The Neumann gap of a polyomino of 21 squares

· · · · · A · ·
· · · B · C · ·
· · · D · E F ·
· · · G H I J K
L M N O P Q · ·
· R · S · T · ·
· · · U · · · ·

With ∂ψ/∂n = 0 on the boundary of these 21 unit squares, the continuum −∇² has λ₁ = 0. Bound λ₂. How good are the upper bounds from its area and moments?

Bounds are rounded outwards (lower ones down, upper ones up). Widths and ratios come from the printed bounds.

Let m be the mean of ψ on a square. Over adjacent pairs, Σ(m − m′)² ≤ ∫|∇ψ|², and the variance within the squares is at most ∫|∇ψ|²/π². Adding the variances between and within them gives 1/λ₂ ≤ 1/a + 1/π², where a is the gap of the squares' graph Laplacian.

Dropping FJ, OP and PQ leaves a tree. Join every pair of squares by its path. By Cauchy–Schwarz, 21/a is at most the largest total length of the paths through one link.

link | smaller side | sizes | each side's summed distances to it | total length
GH | BDGLMNORSU | 10, 11 | 22, 24 | 10×11 + 11×22 + 10×24 = 592
HI | ACEFIJKQT | 9, 12 | 14, 33 | 9×12 + 12×14 + 9×33 = 573
GO | LMNORSU | 7, 14 | 12, 38 | 7×14 + 14×12 + 7×38 = 532
NO | LMNR | 4, 17 | 5, 55 | 4×17 + 17×5 + 4×55 = 373
EI | ACEF | 4, 17 | 4, 51 | 4×17 + 17×4 + 4×51 = 340
MN | LMR | 3, 18 | 2, 72 | 3×18 + 18×2 + 3×72 = 306
CE | AC | 2, 19 | 1, 69 | 2×19 + 19×1 + 2×69 = 195
OS | SU | 2, 19 | 1, 61 | 2×19 + 19×1 + 2×61 = 179
IJ | JK | 2, 19 | 1, 56 | 2×19 + 19×1 + 2×56 = 169
IQ | QT | 2, 19 | 1, 56 | 2×19 + 19×1 + 2×56 = 169
DG | BD | 2, 19 | 1, 54 | 2×19 + 19×1 + 2×54 = 165
LM | L | 1, 20 | 0, 91 | 20 + 91 = 111
MR | R | 1, 20 | 0, 91 | 20 + 91 = 111
AC | A | 1, 20 | 0, 88 | 20 + 88 = 108
SU | U | 1, 20 | 0, 80 | 20 + 80 = 100
JK | K | 1, 20 | 0, 75 | 20 + 75 = 95
QT | T | 1, 20 | 0, 75 | 20 + 75 = 95
BD | B | 1, 20 | 0, 73 | 20 + 73 = 93
EF | F | 1, 20 | 0, 71 | 20 + 71 = 91
HP | P | 1, 20 | 0, 55 | 20 + 55 = 75

So a ≥ 21/592 and λ₂ ≥ 0.0353. The full Laplacian has the diagonal (1, 1, 2, 2, 3, 2, 3, 3, 4, 3, 1, 1, 3, 2, 4, 3, 3, 1, 2, 1, 1). With 0.0993 taken off it, the pivots are 0.901, 0.901, 0.790, 0.790, 1.64, 1.29, 1.64, 2.29, 2.56, 1.28, 0.118, 0.901, 1.79, 1.34, 2.21, 0.933, −6.25, 0.068, 1.51, 0.561, 0.0042. Only Q's is negative, so a > 0.0993 and λ₂ ≥ 0.0983. From above, try a bilinear ψ with these corner values:

  ·   ·   ·   ·   · −15 −15   ·   ·
  ·   ·   ·   2   2 −14 −14   ·   ·
  ·   ·   ·   2   2 −12 −11 −10   ·
  ·   ·   ·   2   1  −6  −9 −10 −11
 18  17  13   6   1  −3  −7 −10 −11
 18  17  14   7   3  −3  −4   ·   ·
  ·  16  17   6   7  −4  −3   ·   ·
  ·   ·   ·   7   7   ·   ·   ·   ·

Summed from A to U, ∫|∇ψ|² = (6 + 0 + 40 + 4 + 118 + 10 + 94 + 204 + 112 + 34 + 6 + 6 + 76 + 300 + 136 + 160 + 60 + 28 + 52 + 4 + 4)/6 = 727/3, ∫ψ² = (7572 + 144 + 5872 + 112 + 3304 + 3604 + 268 + 210 + 1462 + 2932 + 3972 + 11028 + 8410 + 3750 + 718 + 88 + 678 + 9226 + 1210 + 442 + 1642)/36 = 16661/9 and ∫ψ = −3/4. Without its mean, ψ gives λ₂ ≤ 0.131. On triangles of diameter h, Crouzeix–Raviart elements with Liu's correction, and conforming linear ones, give these lower and upper bounds:

h | edges | lower | upper | width/upper | time
1 | 145 | 0.104 | 0.133 | 22% | 9 ms
1/2 | 542 | 0.112 | 0.124 | 9.7% | 20 ms
1/4 | 2092 | 0.1159 | 0.1204 | 3.7% | 40 ms
1/8 | 8216 | 0.1172 | 0.1191 | 1.6% | 0.3 s (also bounding λ₃ to λ₆)

From the picture's lower left corner, the centroid is (179/42, 137/42), the variances of x and y are 5675/1764 and 3995/1764, and their covariance is 458/441. So 3x + 2y, less its mean, gives λ₂ ≤ 0.258, which is 2.2 times the table's 0.1191. The disc of equal area (Szegő–Weinberger) gives 1.8412²π/21 ≤ 0.508, or 4.3 times.